Matching powers in a factorization for a linear rotor in an axial field

(a) A linear rotor has H = L² + V with V = −(9/2) cos θ − (7/2) cos²θ − (3/2) cos³θ − (1/4) cos⁴θ, in units of its rotational constant. E₀ is its lowest energy with L_z = 1. Choose the factorization so as to cancel as much of V as possible. Does it give E₀ exactly?
(b) As in (a), with V = 3 cos θ − (29/4) cos²θ − 9 cos³θ − 9 cos⁴θ.

Bounds are rounded outwards (lower ones down, upper ones up). Gaps and percentages come from the rounded numbers as printed.

(a) Writing ψ = f(θ) sin θ e^(iϕ) turns H into −∇² + V on f, where ∇²f = f″ + 3f′ cot θ, with weight sin³θ, and V gains the constant 2. With c = cos θ ∈ [−1, 1] and the constant 2 included, V = −c⁴/4 − 3c³/2 − 7c²/2 − 9c/2 + 2.

For real W(θ), integrating ‖f′ + Wf‖² by parts gives H = A†A + U, with A = d/dθ + W and U = V + div W − W², where div W = W′ + 3W cot θ. As A†A ≥ 0, E₀ ≥ inf U, and a number lies under U if the difference can be written with no negative term. Take W = (ac + b) sin θ, and cancel the coefficients in U of
  c⁴: a² − 1/4 = 0, take a = 1/2
  c³: 2ab − 3/2 = b − 3/2 = 0, so b = 3/2

With W = (c/2 + 3/2) sin θ,
  div W = 5c²/2 + 6c − 1/2 and W² = −c⁴/4 − 3c³/2 − 2c² + 3c/2 + 9/4
  U = c² − 3/4
  U + 3/4 = c² ≥ 0
so E₀ ≥ −3/4 = −0.75, though not with equality, as U isn't constant.

It pays to cancel less. For W = (13c/30 + 7/5) sin θ,
  div W = 13c²/6 + 28c/5 − 13/30 and W² = −169c⁴/900 − 91c³/75 − 319c²/180 + 91c/75 + 49/25
  U = −14c⁴/225 − 43c³/150 + 79c²/180 − 17c/150 − 59/150
  U + 5/12 = (1 − c)[(243/2800)(c − 14/27)² + c²(14c/225 + 1321/5040)] ≥ 0
so E₀ ≥ −5/12 > −0.417.

Upper bound. The mean energy of any trial state is at least E₀. Take f = 1 + c, so that f′ = −sin θ. Averaging over the normalized measure, ⟨cⁿ⁺²⟩/⟨cⁿ⟩ = (n + 1)/(n + 5) and odd moments vanish, so ⟨c²⟩ = 1/5, ⟨c⁴⟩ = 3/35 and ⟨c⁶⟩ = 1/21. Then
  norm = ⟨c² + 2c + 1⟩ = 1/5 + 1 = 6/5
  kinetic = ⟨−c² + 1⟩ = −1/5 + 1 = 4/5
  potential = ⟨−c⁶/4 − 2c⁵ − 27c⁴/4 − 13c³ − 21c²/2 − c/2 + 2⟩ = −1/84 − 81/140 − 21/10 + 2 = −29/42
and E₀ ≤ (4/5 − 29/42)/(6/5) = 23/252 < 0.092.

A more flexible state does better. Take f = 1 + 3c/2 + c², so that f′ = (−2c − 3/2) sin θ. With ⟨c⁸⟩ = 1/33 as well,
  norm = ⟨c⁴ + 3c³ + 17c²/4 + 3c + 1⟩ = 3/35 + 17/20 + 1 = 271/140
  kinetic = ⟨−4c⁴ − 6c³ + 7c²/4 + 6c + 9/4⟩ = −12/35 + 7/20 + 9/4 = 79/35
  potential = ⟨−c⁸/4 − 9c⁷/4 − 145c⁶/16 − 177c⁵/8 − 249c⁴/8 − 201c³/8 − 17c²/2 + 3c/2 + 2⟩ = −1/132 − 145/336 − 747/280 − 17/10 + 2 = −17291/6160
and E₀ ≤ (79/35 − 17291/6160)/(271/140) = −3387/11924 < −0.284.

So −0.417 ≤ E₀ ≤ −0.284, a gap of 1.4% of the height above the bottom of the well (9.37). Numerically (uncertified) E₀ ≈ −0.3760. On the same scale the lower bounds −0.750 and −0.417 miss it by 4.0% and 0.44%, and the upper bounds 0.092 and −0.284 by 5.0% and 0.98%.

(b) With c = cos θ ∈ [−1, 1] and the constant 2 included, V = −9c⁴ − 9c³ − 29c²/4 + 3c + 2.

Take W = (ac + b) sin θ, and cancel the coefficients in U of
  c⁴: a² − 9 = 0, take a = 3
  c³: 2ab − 9 = 6b − 9 = 0, so b = 3/2

With W = (3c + 3/2) sin θ,
  div W = 15c² + 6c − 3 and W² = −9c⁴ − 9c³ + 27c²/4 + 9c + 9/4
  U = c² − 13/4
  U + 13/4 = c² ≥ 0
so E₀ ≥ −13/4 = −3.25, though not with equality, as U isn't constant.

It pays to cancel less. For W = (19c/6 + 5/4) sin θ,
  div W = 95c²/6 + 5c − 19/6 and W² = −361c⁴/36 − 95c³/12 + 1219c²/144 + 95c/12 + 25/16
  U = 37c⁴/36 − 13c³/12 + 17c²/144 + c/12 − 131/48
  U + 3553/1296 = (c − 2/3)²[(37/36)(c + 31/222)² + 7/2997] + (7/324)(c − 1/3)² ≥ 0
so E₀ ≥ −3553/1296 > −2.742.

Upper bound. Take f = 1 + c, so that f′ = −sin θ. Averaging over the normalized measure, ⟨cⁿ⁺²⟩/⟨cⁿ⟩ = (n + 1)/(n + 5) and odd moments vanish, so ⟨c²⟩ = 1/5, ⟨c⁴⟩ = 3/35 and ⟨c⁶⟩ = 1/21. Then
  norm = ⟨c² + 2c + 1⟩ = 1/5 + 1 = 6/5
  kinetic = ⟨−c² + 1⟩ = −1/5 + 1 = 4/5
  potential = ⟨−9c⁶ − 27c⁵ − 137c⁴/4 − 41c³/2 + 3c²/4 + 7c + 2⟩ = −3/7 − 411/140 + 3/20 + 2 = −17/14
and E₀ ≤ (4/5 − 17/14)/(6/5) = −29/84 < −0.345.

A more flexible state does better. Take f = 1 + 2c + 3c², so that f′ = (−6c − 2) sin θ. With ⟨c⁸⟩ = 1/33 as well,
  norm = ⟨9c⁴ + 12c³ + 10c² + 4c + 1⟩ = 27/35 + 2 + 1 = 132/35
  kinetic = ⟨−36c⁴ − 24c³ + 32c² + 24c + 4⟩ = −108/35 + 32/5 + 4 = 256/35
  potential = ⟨−81c⁸ − 189c⁷ − 1053c⁶/4 − 186c⁵ − 127c⁴/2 + 16c³ + 99c²/4 + 11c + 2⟩ = −27/11 − 351/28 − 381/70 + 99/20 + 2 = −5191/385
and E₀ ≤ (256/35 − 5191/385)/(132/35) = −2375/1452 < −1.635.

So −2.742 ≤ E₀ ≤ −1.635, a gap of 5.6% of the height above the bottom of the well (19.6). Numerically (uncertified) E₀ ≈ −2.6953. On the same scale the lower bounds −3.250 and −2.742 miss it by 2.8% and 0.24%, and the upper bounds −0.345 and −1.635 by 12% and 5.4%.